Bose–Hubbard model on the rock-salt lattice at filling 1

Each site of the infinite rock-salt lattice (simple cubic, with A and B sites alternating) holds any number of bosons, n = b†b. An A site (1/2 of all) has 6 neighbours, and a B site has 6 neighbours.
H = −Σ_⟨ij⟩ K_ij + Σ u_i, with K_ij = b_i†b_j + h.c. and u = 3n(n − 1), to which B sites add 2n.
Bound e, the lowest energy per site at mean density ⟨n⟩ = 1.

Bounds and percentage ranges are rounded outwards (lower ends down, upper ends up). Gaps and other percentages come from the printed numbers.

Anderson's bound writes H as a sum of overlapping cluster Hamiltonians h, each at least its lowest level. Single bonds need no chemical potential here. Each h conserves N = Σ n, so small N can be diagonalized (levels at or near the minimum are rounded down, to certified floors). For the tail of large N, h is bounded by a sum of one-site floors, since ±K_ij ≤ n_i + n_j.
A bond, from A to B, has h = −K₁₂ + (1/6)u₁ + (1/6)u₂. On |0, 2⟩, |1, 1⟩, |2, 0⟩ it is [5/3, −√2, 0; −√2, 1/3, −√2; 0, −√2, 1]. For N = 0…4 the lowest levels are 0, −0.847, −1.2447, −1.165, −0.601. For whole n the floor is 0.5n² − 1.5n ≥ n − 3 on A and 0.5n² − (7/6)n ≥ n − 7/3 on B, so h ≥ N − 16/3, which is at least −0.3334 from N = 5 on. So e ≥ 3 × (−1.2447) ≥ −3.735.

For the star of bonds around an A site, let h be 0.24u − 0.04n at the centre, plus the mean of 0.16u + 0.26n − 1.2K over its 6 neighbours. For N = 0…10 the lowest levels are 0, −0.466, −0.7, −0.859, −0.968, −1.037, −1.072, −1.0735, −1.044, −0.985, −0.896, and none is below −0.779 from there to N = 15. For whole n the floor is 0.72n² − 1.96n ≥ 0.2n − 1.44 on the centre and 0.08n² − (11/60)n ≥ 0.2n − 67/150 on each of 6 tips, so h ≥ 0.2N − 4.12, which is at least −0.92 from N = 16 on.
For the star of bonds around a B site, let h be 0.84u + 0.22n at the centre, plus the mean of 0.76u + 0.52n − 4.8K over its 6 neighbours. For N = 0…10 the lowest levels are 0, −1.166, −2.041, −2.726, −3.257, −3.649, −3.909, −4.039, −4.0389, −3.909, −3.651, and none is below −3.265 from there to N = 16. For whole n the floor is 2.52n² − 5.42n ≥ 0.82n − 3.72 on the centre and 0.38n² − (82/75)n ≥ 0.82n − 2.32 on each of 6 tips, so h ≥ 0.82N − 17.64, which is at least −3.7 from N = 17 on.
The stars add up to H with u replaced by u + 0.48n, so e ≥ −0.48 + 1/2 × (−1.0735) + 1/2 × (−4.039) ≥ −3.037.

Trial states bound e from above. The best Gutzwiller product of one-site states that was found has probabilities P(0), P(1), … ≈ 0.214, 0.513, 0.236, 0.035, 0.002, <0.001, … with |⟨b⟩| = 1.00 on A, and 0.316, 0.492, 0.170, 0.021, 0.001, <0.001, … with |⟨b⟩| = 0.92 on B. From its unrounded amplitudes, on-site energy 2.69 and hopping −5.501 give e ≤ −2.811. Products of clusters of 2 sites, holding 1/6 of the bonds, give −2.819. Those of 4 sites, holding 1/3 of the bonds, give −2.827.

In the table, a cluster's bonds first have equal weights within a class, each with its share of its ends. Then each u, n and bond gets its own weight. The chemical potential is optimized for every entry. Sectors up to the listed N are certified one by one, on symmetric states, which hold the lowest level by Perron–Frobenius. Gaps from the reweighted bounds to −2.827 are relative to T = 5.50, the size of the hopping energy in the cluster product.
clusters | sites | N ≤ | states in the largest sector | e ≥ (equal) | e ≥ (reweighted) | gap | seconds
bonds | 2 | 24 | 25 | −3.734 | −3.734 | 16% | 0.1
4-rings | 4 | 10 | 91 | −3.261 | −3.261 | 7.9% | 0.2
two 4-rings on one bond | 6, 6 | 15 | 7872 | −3.135 | −3.116 | 5.3% | 4
stars | 7, 7 | 17 | 797 | −3.042 | −3.036 | 3.8% | 1

Once averaged over the lattice's symmetries, a state has the same ⟨n⟩, ⟨u⟩ and ⟨K⟩ throughout each class, and reweighting exploits that. The optimum of the equally weighted stars has these uncertified averages:
part | averages | its best share of the class's u or K
α: 1 A site of degree 6 | ⟨n⟩ = 1.07, ⟨u⟩ = 1.89 | 0.24
β: 6 B sites of degree 1 | ⟨n⟩ = 0.82, ⟨u⟩ = 2.65 | 0.16
6 bonds α–β | ⟨K⟩ = 1.76 | 0.20
γ: 1 B site of degree 6 | ⟨n⟩ = 0.94, ⟨u⟩ = 3.37 | 0.84
δ: 6 A sites of degree 1 | ⟨n⟩ = 1.17, ⟨u⟩ = 2.22 | 0.76
6 bonds γ–δ | ⟨K⟩ = 1.95 | 0.80
After reweighting, ⟨u⟩ = 1.93 on A sites, ⟨u⟩ = 3.15 on B sites and ⟨K⟩ = 1.86 on bonds. Leaving the weights of n, of u or of the bonds unoptimized gives −3.039, −3.041 or −3.038. With all weights free, also making equivalent sites agree on every P(n) up to n = 4 adds nothing visible. Thus −3.036 ≤ e ≤ −2.827, and the Gutzwiller bound is too high by 0.29% to 4.1% of T.

With the hopping scaled by s, using reweighted stars:
s | e ≥ | Gutzwiller e ≤ | its largest |⟨b⟩|
1/4 | 0.699 | 0.823 | 0.73
1/2 | −0.373 | −0.202 | 0.93
3/4 | −1.665 | −1.462 | 0.98
5/4 | −4.447 | −4.205 | 1.01
3/2 | −5.882 | −5.625 | 1.01
2 | −8.792 | −8.512 | 1.01
As e is concave in s, the true hopping energy at s = 1 is at least (−8.792 + 2.827)/1 = −5.965 and at most (−2.827 + 0.373)/0.5 = −4.908.